A lower bound worked in full for CaNH₂ with N–H1 at 2 Å, (3e, 3o)

The model geometry is planar C2v, with these bond lengths in Å: Ca–N 2.11; each N–H 1.02. Angle: H1–N–H2 104°. From there N–H1 is set to 2 Å, the pieces moving rigidly. H is the Coulomb Hamiltonian of 3 electrons in the 3 natural orbitals of a ²A′ CASSCF/def2-SVP solution, with 13 inner orbitals (10 a′, 3 a″) kept full.

Orbitals (Cs labels; main atomic weights):
1 (a′): σ(N–H1); H1 1s 50%, N 2p 48%
2 (a′): on Ca; Ca 4s 84%, Ca 4p 12%
3 (a′): σ*(N–H1); H1 1s 49%, N 2p 48%

With E_pq = Σ_σ a†_pσ a_qσ, and leaving out the constant energy of the nuclei and inner orbitals, H = Σ h_pq E_pq + ½ Σ (pq|rs)(E_pq E_rs − δ_qr E_ps). The integrals below, rounded to whole millihartrees (mEh), define this finite model, whose lower bounds say nothing about the continuum. Those not related to them by permutation symmetry are zero.
h₁₁ = −920, h₂₂ = −475, h₃₃ = −762, h₁₂ = 8, h₁₃ = −18, h₂₃ = −41
(11|11) = 446, (22|22) = 231, (33|33) = 485, (11|22) = 138, (11|33) = 457, (22|33) = 138
(12|12) = 3, (13|13) = 185, (23|23) = 4
(11|12) = −12, (11|23) = 28, (12|13) = 16, (12|22) = 7, (12|23) = −2, (12|33) = −12, (13|22) = 22, (13|23) = −8, (13|33) = 6, (22|23) = −10, (23|33) = 30

Enclose its lowest doublet energy E by a trial state and a certificate short enough to check.

Energy bounds are rounded outwards (lower ones down, upper ones up), and floors on eigenvalues and the certificate's constant are rounded down. Gaps come from the printed energies.

The determinant Φ with occupations |210⟩ has E₀ = 2h₁₁ + h₂₂ + (11|11) + 2(11|22) − (12|12) = −1596. These orthogonal functions have its spin:
E₃₁²Φ/2, with coupling to Φ (13|13) = 185, lies −2h₁₁ + 2h₃₃ − (11|11) + (33|33) − 2(11|22) + 2(22|33) + (12|12) − (23|23) = 354 above it
On Φ and these, H − E₀ has the lower triangle [0; 185, 354]. The coefficients 1, −0.43 give E ≤ −1596 − 93.6454/1.1849 ≤ −1675.03. Full CI, which is numerically exact, gives E ≤ −1676.611, so the correlation energy E₀ − E is 80.611 mEh.

On 3 electrons, H is a sum over pairs of K = (h + h′)/2 + v, where h and h′ act on the pair's two electrons and v is their repulsion. A doublet has on average 1.5 singlet and 1.5 triplet pairs. Each costs at least K's lowest eigenvalue for its spin (the D condition). The normalized pair 11 has 2×(−920)/2 + 446 = −474.0, and 12 has (−920 − 475)/2 + 138 ± 3. Here are K's blocks, as rounded lower triangles, each with a floor on its eigenvalues that was proved by exact elimination.
Singlet 11, 12, 13, 22, 23, 33: [−474.0; −11.3, −556.5; −12.7, 23.5, −199.0; 3.0, 15.6, −2.8, −244.0; 22.6, 11.0, −16.0, −43.1, −476.5; 185.0, −11.3, −4.2, 4.0, 13.4, −277.0] ≥ −587.8
Triplet 12, 13, 23: [−562.5; −8.5, −569.0; −15.0, 0, −484.5] ≥ −575.8
So E ≥ −1.5×587.8 − 1.5×575.8 = −1745.4, a gap of 85% of the correlation energy.

Holes give the Q condition. The full shell has the Fock elements F₁₁ = −920 + 446 + 2×138 − 3 + 2×457 − 185 = 528, F₂₂ = −475 + 231 + 2×138 − 3 + 2×138 − 4 = 301, F₃₃ = −762 + 485 + 2×457 − 185 + 2×138 − 4 = 724, F₁₂ = −13, F₁₃ = 34 and F₂₃ = 19, and the energy tr(h + F) = −604. Its 3 holes have −F for h and the same repulsion, and form 1.5 singlet and 1.5 triplet pairs.
Singlet 11, 12, 13, 22, 23, 33: [−82.0; −7.8, −273.5; −24.0, 34.5, 16.0; 3.0, 19.1, −2.8, −70.0; 22.6, 3.0, −13.5, −27.6, −370.5; 185.0, −11.3, −15.6, 4.0, 29.0, −239.0] ≥ −383.5
Triplet 12, 13, 23: [−279.5; 2.5, −354.0; −7.0, 2.5, −378.5] ≥ −379.3
So E ≥ −604 − 1.5×383.5 − 1.5×379.3 = −1748.2, a gap of 89%.

Subtracting squares first does better. Let γ_pq = ⟨E_pq⟩ and Γ_pq,rs = Σ_στ ⟨a†_pσ a†_qτ a_sτ a_rσ⟩ = Γ_qp,sr = Γ_rs,pq in a real state, so that ⟨H⟩ = Σ h_pq γ_pq + ½ Σ (pr|qs) Γ_pq,rs. ‖B‖² is ⟨B†B⟩ summed over any spin components, P†_pq = a†_p↑a†_q↓ + a†_q↑a†_p↓ (one term if p = q), and σ_pq = a†_p σ a_q with Pauli's matrices.
s₁ = ‖P†₁₃ + 0.17P†₁₂‖² = 2.0578 − 1.0289γ₁₁ − 0.0289γ₂₂ − γ₃₃ − 0.34γ₂₃ + 0.0289Γ₁₂,₁₂ + 0.0289Γ₁₂,₂₁ + Γ₁₃,₁₃ + Γ₁₃,₃₁ + 0.34Γ₁₂,₁₃ + 0.34Γ₁₂,₃₁
s₂ = ‖P†₁₁ + 0.43P†₃₃ + 0.05P†₂₃ − 0.03P†₁₂‖² = 1.1917 − 1.0009γ₁₁ − 0.0034γ₂₂ − 0.1874γ₃₃ + 0.06γ₁₂ + 0.003γ₁₃ − 0.043γ₂₃ + 0.5Γ₁₁,₁₁ + 0.0009Γ₁₂,₁₂ + 0.0009Γ₁₂,₂₁ + 0.0025Γ₂₃,₂₃ + 0.0025Γ₂₃,₃₂ + 0.09245Γ₃₃,₃₃ − 0.06Γ₁₁,₁₂ + 0.1Γ₁₁,₂₃ + 0.43Γ₁₁,₃₃ − 0.003Γ₁₂,₂₃ − 0.003Γ₁₂,₃₂ − 0.0258Γ₁₂,₃₃ + 0.043Γ₂₃,₃₃
s₃ = ‖σ₁₁ + 0.96σ₁₃ − 0.42σ₃₁‖² = 3.5292γ₁₁ + 2.7648γ₃₃ + 5.76γ₁₃ − 3Γ₁₁,₁₁ − 2.196Γ₁₃,₁₃ − 1.098Γ₁₃,₃₁ − 3.24Γ₁₁,₁₃ + 2.4192Γ₁₁,₃₃
s₄ = ‖P†₂₂ + 0.07P†₁₂‖² = 1.0098 − 0.0049γ₁₁ − 1.0049γ₂₂ − 0.14γ₁₂ + 0.0049Γ₁₂,₁₂ + 0.0049Γ₁₂,₂₁ + 0.5Γ₂₂,₂₂ + 0.14Γ₁₂,₂₂
s₅ = ‖P†₁₂ − 0.32P†₂₃ + 0.04P†₁₁ + 0.02P†₃₃‖² = 2.2068 − 1.0016γ₁₁ − 1.1024γ₂₂ − 0.1028γ₃₃ − 0.08γ₁₂ + 0.64γ₁₃ + 0.0128γ₂₃ + 0.0008Γ₁₁,₁₁ + Γ₁₂,₁₂ + Γ₁₂,₂₁ + 0.1024Γ₂₃,₂₃ + 0.1024Γ₂₃,₃₂ + 0.0002Γ₃₃,₃₃ + 0.08Γ₁₁,₁₂ − 0.0256Γ₁₁,₂₃ + 0.0008Γ₁₁,₃₃ − 0.64Γ₁₂,₂₃ − 0.64Γ₁₂,₃₂ + 0.04Γ₁₂,₃₃ − 0.0128Γ₂₃,₃₃

In ⟨H⟩ − 75.5s₁ − 195.4s₂ − 10.1s₃ − 79s₄ − s₅, these coefficients change:
constant: −2.0578×75.5 − 1.1917×195.4 − 1.0098×79 − 2.2068×1 ≥ −470.21
γ₁₁: −920 + 1.0289×75.5 + 1.0009×195.4 − 3.5292×10.1 + 0.0049×79 + 1.0016×1 ≈ −681
γ₂₂: −475 + 0.0289×75.5 + 0.0034×195.4 + 1.0049×79 + 1.1024×1 ≈ −391.66
γ₃₃: −762 + 75.5 + 0.1874×195.4 − 2.7648×10.1 + 0.1028×1 ≈ −677.7
γ₁₂: 16 − 0.06×195.4 + 0.14×79 + 0.08×1 ≈ 15.42
γ₁₃: −36 − 0.003×195.4 − 5.76×10.1 − 0.64×1 ≈ −95.4
γ₂₃: −82 + 0.34×75.5 + 0.043×195.4 − 0.0128×1 ≈ −47.94
Γ₁₁,₁₁: 223 − 0.5×195.4 + 3×10.1 − 0.0008×1 ≈ 155.6
Γ₁₂,₁₂: 138 − 0.0289×75.5 − 0.0009×195.4 − 0.0049×79 − 1 ≈ 134.26
Γ₁₂,₂₁: 3 − 0.0289×75.5 − 0.0009×195.4 − 0.0049×79 − 1 ≈ −0.74
Γ₁₃,₁₃: 457 − 75.5 + 2.196×10.1 ≈ 403.68
Γ₁₃,₃₁: 185 − 75.5 + 1.098×10.1 ≈ 120.59
Γ₂₂,₂₂: 115.5 − 0.5×79 = 76
Γ₂₃,₂₃: 138 − 0.0025×195.4 − 0.1024×1 ≈ 137.41
Γ₂₃,₃₂: 4 − 0.0025×195.4 − 0.1024×1 ≈ 3.41
Γ₃₃,₃₃: 242.5 − 0.09245×195.4 − 0.0002×1 ≈ 224.44
Γ₁₁,₁₂: −24 + 0.06×195.4 − 0.08×1 ≈ −12.36
Γ₁₁,₁₃: 3.24×10.1 ≈ 32.72
Γ₁₁,₂₃: 32 − 0.1×195.4 + 0.0256×1 ≈ 12.49
Γ₁₁,₃₃: 185 − 0.43×195.4 − 2.4192×10.1 − 0.0008×1 ≈ 76.54
Γ₁₂,₁₃: 56 − 0.34×75.5 = 30.33
Γ₁₂,₂₂: 14 − 0.14×79 = 2.94
Γ₁₂,₂₃: −4 + 0.003×195.4 + 0.64×1 ≈ −2.77
Γ₁₂,₃₁: 32 − 0.34×75.5 = 6.33
Γ₁₂,₃₂: 44 + 0.003×195.4 + 0.64×1 ≈ 45.23
Γ₁₂,₃₃: −16 + 0.0258×195.4 − 0.04×1 ≈ −11
Γ₂₃,₃₃: 60 − 0.043×195.4 + 0.0128×1 ≈ 51.61
Sharing each, unrounded, among its equal moments gives new integrals, and a new K.
Singlet 11, 12, 13, 22, 23, 33: [−369.80; −3.29, −402.82; −10.59, 6.34, −155.08; 3.00, 7.53, −2.83, −239.66; 8.83, −2.62, −16.15, −31.09, −393.87; 76.54, −7.78, −25.24, 4.00, 19.54, −228.83] ≥ −403.70
Triplet 12, 13, 23: [−401.33; 0.01, −396.26; −0.15, −0.15, −400.68] ≥ −401.37
So E ≥ −470.21 − 1.5×403.70 − 1.5×401.37 ≥ −1677.82, a gap of 1.5%, and with the short trial state −1677.82 ≤ E ≤ −1675.03.

What each square buys, with the weights optimized afresh each time:
square | E ≥ with those up to it | E ≥ with all but it
s₁ | −1724.4 | −1692.1
s₂ | −1706.0 | −1714.4
s₃ | −1691.1 | −1701.5
s₄ | −1678.2 | −1691.1
s₅ | −1677.7 | −1678.2

A semidefinite program over all squares of aa, a†a† and a†a (DQG) certifies −1676.757 (a gap of 0.18%, in 0.01 s). Adding T1 and T2′, the sums of two squares of cubic operators whose three-electron terms cancel, gives −1676.612 (exact but for rounding).